Ising model on the ABC-stacked kagome lattice: how to share the energy among clusters

The infinite ABC-stacked kagome lattice has sites (3,0,0), (1,1,0), (0,1,1), repeated with periods (2,0,1), (0,2,−1) and (−2,2,1), with metric R² = x² + xy + y² + 4z². Each site has a spin σ = ±1, and H = Σ J σᵢσⱼ − Σ h σᵢ, counting each pair once, with couplings labelled by symmetry class.

class | R² | example | pairs per site
1 | 3 | (3,0,0) to (1,1,0) | 2
2 | 5 | (1,1,0) to (0,1,1) | 2

Bound the ground-state energy per site, E₀, for (J₁, J₂, h) = (2, 1, 1), (4, −2, 9) and (−4, 2, 3).

With spatial averages M = ⟨σ⟩ and C = ⟨σᵢσⱼ⟩, the energy per site is E = 2J₁C₁ + 2J₂C₂ − hM. If a cluster's energy ε averages to E over its symmetry images, then E₀ ≥ min ε. Equal shares divide each coefficient by the number of such terms in the cluster. Optimized shares, from a linear program, move weight between terms that are congruent under the lattice's symmetries. Consistent marginals also allow differences of congruent products that are not in H, which average to zero too. Every bound is checked exactly on all states. The clusters need not be nested, and a site's letter also stands for its value.

sites | cluster | terms in M, C₁, C₂ | states up to symmetry
6 | a (1,1,0), b (−1,2,0), c (0,3,0), d (0,1,1), e (1,2,1), f (−1,3,1) | 6, 6, 6 | 13
8 | a (3,0,0), b (1,1,0), c (4,1,0), d (0,3,0), e (4,−1,1), f (0,1,1), g (3,1,1), k (1,2,1) | 8, 6, 6 | 76
9 | a (1,−2,0), b (−1,−1,0), c (2,−1,0), d (−2,1,0), e (1,1,0), f (−1,2,0), g (1,−1,1), k (−1,0,1), l (0,1,1) | 9, 9, 6 | 104
12 | a (0,−1,−1), b (1,0,−1), c (−1,1,−1), d (1,−2,0), e (−1,−1,0), f (2,−1,0), g (−2,1,0), k (1,1,0), l (−1,2,0), m (1,−1,1), o (−1,0,1), p (0,1,1) | 12, 12, 12 | 414

The 6-site cluster can be checked by hand. The table below lists its states up to symmetry, with their sums of the terms in M, C₁, C₂, and their energies.
For (2, 1, 1), equal shares for (M, C₁, C₂) are (−1/6, 2/3, 1/3), which gives ε₁ ≥ −7/3.
For (4, −2, 9), equal shares are (−3/2, 4/3, −2/3), which gives ε₂ ≥ −7.
For (−4, 2, 3), equal shares are (−1/2, −4/3, 2/3), which gives ε₃ ≥ −12.

abcdef | sums of its terms | 6ε₁ | 6ε₂ | 6ε₃
++++++ | 6, 6, 6 | 30 | −30 | −42
+++++− | 4, 2, 2 | 8 | −28 | −20
++++−− | 2, 2, −2 | 2 | 6 | −30
+++−−− | 0, 6, −6 | 12 | 72 | −72
++−++− | 2, −2, 2 | −6 | −42 | 18
++−+−− | 0, −2, 2 | −4 | −24 | 24
++−−++ | 2, −2, −2 | −14 | −26 | 2
++−−+− | 0, −2, −2 | −12 | −8 | 8
++−−−− | −2, 2, −2 | 6 | 42 | −18
+−−+−− | −2, −2, 2 | −2 | −6 | 30
+−−−−+ | −2, −2, −2 | −10 | 10 | 14
+−−−−− | −4, 2, 2 | 16 | 44 | 4
−−−−−− | −6, 6, 6 | 42 | 78 | −6

For (2, 1, 1), take σ = −1 only where x ≡ 0 mod 2 (3-site cell). Its moments (M, C₁, C₂) are (1/3, −1/3, −1/3), so E₀ ≤ −7/3. The table gives a lowest state of each cluster under equal shares, and its lower bounds. Gaps, in brackets, are relative to the ordering energy (a uniformly random configuration’s energy minus this one’s), 7/3. Consistent marginals gain nothing over optimized shares on these clusters. An entry “same” repeats the bound to its left.

sites | lowest state | equal | optimized
6 | ++−−++ | −7/3 | same
8 | +−−+−++− | −14/3 (100%) | −4 (71%)
9 | +−−++−++− | −29/9 (38%) | −7/3
12 | ++−+−−++−++− | −17/6 (21%) | −7/3

So E₀ = −7/3. On 8 sites equal shares pick +−−+−++−, which, averaged over the cluster's symmetries, gives ⟨ag⟩ = 1 but ⟨ae⟩ = −1, although these are congruent.

For (4, −2, 9), take σ = −1 only at (0,1,1), (1,0,2), with periods (2,2,0), (−2,4,0), (0,2,2) (6-site cell). Its moments are (1/3, −1/3, 1/3), so E₀ ≤ −7. Gaps, in brackets, are relative to the ordering energy, 7. Consistent marginals gain nothing over optimized shares on these clusters.

sites | lowest state | equal | optimized
6 | ++−++− | −7 | same
8 | +−−++−−+ | −28/3 (33%) | −8 (14%)
9 | +−−++−++− | −65/9 (3.2%) | −7
12 | ++−+++++−++− | −43/6 (2.4%) | −7

So E₀ = −7.

For (−4, 2, 3), take σ = −1 only where z ≡ 0 mod 2 (6-site cell). Its moments are (0, 1, −1), so E₀ ≤ −12. Gaps, in brackets, are relative to the ordering energy, 12. Consistent marginals gain nothing over optimized shares on these clusters.

sites | lowest state | equal | optimized
6 | +++−−− | −12 | same
8 | ++++−−−− | −12 | same
9 | ++++++−−− | −13 (8.3%) | −12
12 | +++−−−−−−+++ | −12 | same

So E₀ = −12. On 9 sites equal shares pick ++++++−−−, which gives ⟨a⟩ = 1 but ⟨g⟩ = −1.

The linear programs for the two largest clusters took 0.06 s on 9 sites and 0.1 s on 12 sites.